From density inequalities to an energy bound: Tc³⁺

The technetium ion Tc³⁺ has 40 electrons and a fixed nucleus, with H = Σᵢ(−½∇ᵢ² − 43/rᵢ) + W (continuum, nonrelativistic, atomic units), where W sums 1/rᵢⱼ over 780 pairs. A state with density ρ has kinetic energy T ≥ K∫ρ^(5/3) with K = 2.235 (Lieb–Thirring, with Frank, Hundertmark, Jex and Nam's constant), and ⟨W⟩ ≥ D(ρ) − C∫ρ^(4/3) with C = 1.68 (Lieb–Oxford), where D is the Hartree energy. Use them to bound Tc³⁺'s lowest energy E.

Bounds are rounded outwards (lower ones down, upper ones up). Gaps and percentages come from the printed numbers.

The Hartree–Fock determinant [Kr] 4d⁴ ⁵D gives E ≤ −4203. It has T = 4203 against K∫ρ^(5/3) = 3090, and a repulsion 124 below its Hartree energy against the allowance C∫ρ^(4/3) = 266 (ρ spherically averaged). So Lieb–Thirring gives away 1113, or 26% of T, and Lieb–Oxford 142.

Without W, Lieb–Thirring gives E ≥ −1.471 × 43² × 40^(1/3) ≥ −9302, where the exact shells give −43²(2/2 + 8/8 + 18/18 + 12/32) ≥ −6241. To keep W, use D(ρ) ≥ ∫Vρ − D(σ), which drops D(ρ − σ) ≥ 0. Here σ is a sum of Gaussians of charges q and radii a, with the potential V = Σq erf(r/a)/r. Then E ≥ 40μ − D(σ) + ∫min[Kρ^(5/3) − Cρ^(4/3) − (43/r − V + μ)ρ], minimized over ρ at each point. With (q, a) = (0.92, 0.012), (5.3, 0.058), (14.7, 0.19), (18.8, 0.57) and μ = −2.4, E ≥ −6748. That is still 507 below the bare shells.

Instead, apply Lieb–Thirring only to a share ε of T, just to tame the concave term, and keep the rest exact. As f(ρ) = εKρ^(5/3) − Cρ^(4/3) ≥ −C²ρ/(4εK), that costs about εT + 40C²/(4εK) = 4203ε + 12.6/ε, which suggests ε ≈ 0.055. The full bound is best at ε = 0.053, which leaves 40 electrons in h = −0.4735∇² − 43/r + V − C²/(0.212K), a shift of about 5.96. Then (q, a) = (1.4, 0.021), (6.5, 0.09), (18.1, 0.31), (13.6, 1) gives D(σ) ≤ 1720.44 (the unrounded sum of self-energies near 37.2, 187, 422, 73.8 and cross terms near 111, 92.0, 21.5, 411, 99.3, 265) and, per electron, the lower bounds 1s² −779.05, 2s² −112.82, 2p⁶ −103.95, 3s² −24.27, 3p⁶ −21.00, 3d¹⁰ −15.11, 4s² −9.08, 4p⁶ −8.17, 4d⁴ −6.89, so E ≥ −2827.82 − 1720.44 ≥ −4549.

A better line under f is a tangent to its convex envelope g, taken at the local value of σ: f(ρ) ≥ g(σ) + g′(σ)(ρ − σ). For ε = 0.077, g = f above ρ = (C/(2εK))³ = 116, where the determinant has about 9.5 electrons. Now h = −0.4615∇² − 43/r + V + g′(σ), with (q, a) = (0.2, 0.011), (1.3, 0.025), (6.3, 0.093), (17.9, 0.3), (14, 1). The tables give its terms at a few radii (adding V's parts as rounded), and then its filled levels beside the unscreened ones.

r | σ | V | g′(σ)
0.02 | 10300 | 10 + 48 + 75 + 67 + 16 = 216 | 87.0
0.05 | 1450 | 4 + 26 + 70 + 67 + 16 = 183 | 11.4
0.1 | 552 | 2 + 13 + 55 + 65 + 16 = 151 | 0.926
0.2 | 92.5 | 1 + 7 + 31 + 59 + 16 = 114 | −4.10
0.5 | 9.36 | 0.4 + 2.6 + 12.6 + 35.1 + 14.6 = 65.3 | −4.10
1 | 0.927 | 0.2 + 1.3 + 6.3 + 17.9 + 11.8 = 37.5 | −4.10
2 | 0.046 | 0.1 + 0.7 + 3.1 + 8.9 + 7.0 = 19.8 | −4.10

subshell | electrons | −43²/(1.846n²) | determinant's orbital energy | level ≥
1s | 2 | −1002 | −759 | −734.75
2s | 2 | −250 | −110 | −108.41
2p | 6 | −250 | −102 | −101.24
3s | 2 | −111 | −21.3 | −22.41
3p | 6 | −111 | −17.8 | −19.48
3d | 10 | −111 | −11.6 | −13.98
4s | 2 | −62.6 | −4.25 | −7.27
4p | 6 | −62.6 | −3.13 | −6.40
4d | 4 | −62.6 | −1.60 | −5.08

With D(σ) ≤ 1724.29 (the unrounded sum of self-energies near 1.45, 27.0, 170, 426, 78.2 and cross terms near 10.7, 15.2, 13.5, 3.16, 96.0, 87.2, 20.5, 405, 99.1, 271) and ∫[σg′(σ) − g(σ)] ≤ 92.55, E ≥ −2668.52 − 1724.29 − 92.55 ≥ −4486. Other shares, with σ refitted, give:

ε | constant shift: E ≥ | tangent: E ≥ | gain
0.02 | −4796 | −4795 | 1
0.04 | −4568 | −4545 | 23
0.2 | −5165 | −4601 | 564
0.3 | −5873 | −4734 | 1139

Evaluating each step in the determinant splits the gap (uncertified):

step | constant, ε = 0.053 | tangent, ε = 0.077
Lieb–Oxford | 142 | 142
Lieb–Thirring on εT | 59 | 86
replacing f by a line | 136 | 49
D(ρ − σ) | 1 | 1
the rest (orbital relaxation, mesh and rounding) | 8 | 5

The pointwise, constant and tangent bounds miss the determinant by 61%, 8.2% and 6.7% of its energy. In the last, Lieb–Oxford causes 50% of the gap. The bound −4486 closes 86% of the bare shells' gap. Onsager's smearing, which needs no share of T, gives the best bound, E ≥ −4319. The pointwise, constant and tangent bounds took 0.9, 1 and 9 seconds, but the constant one started from the σ of Onsager's bound, which took 5.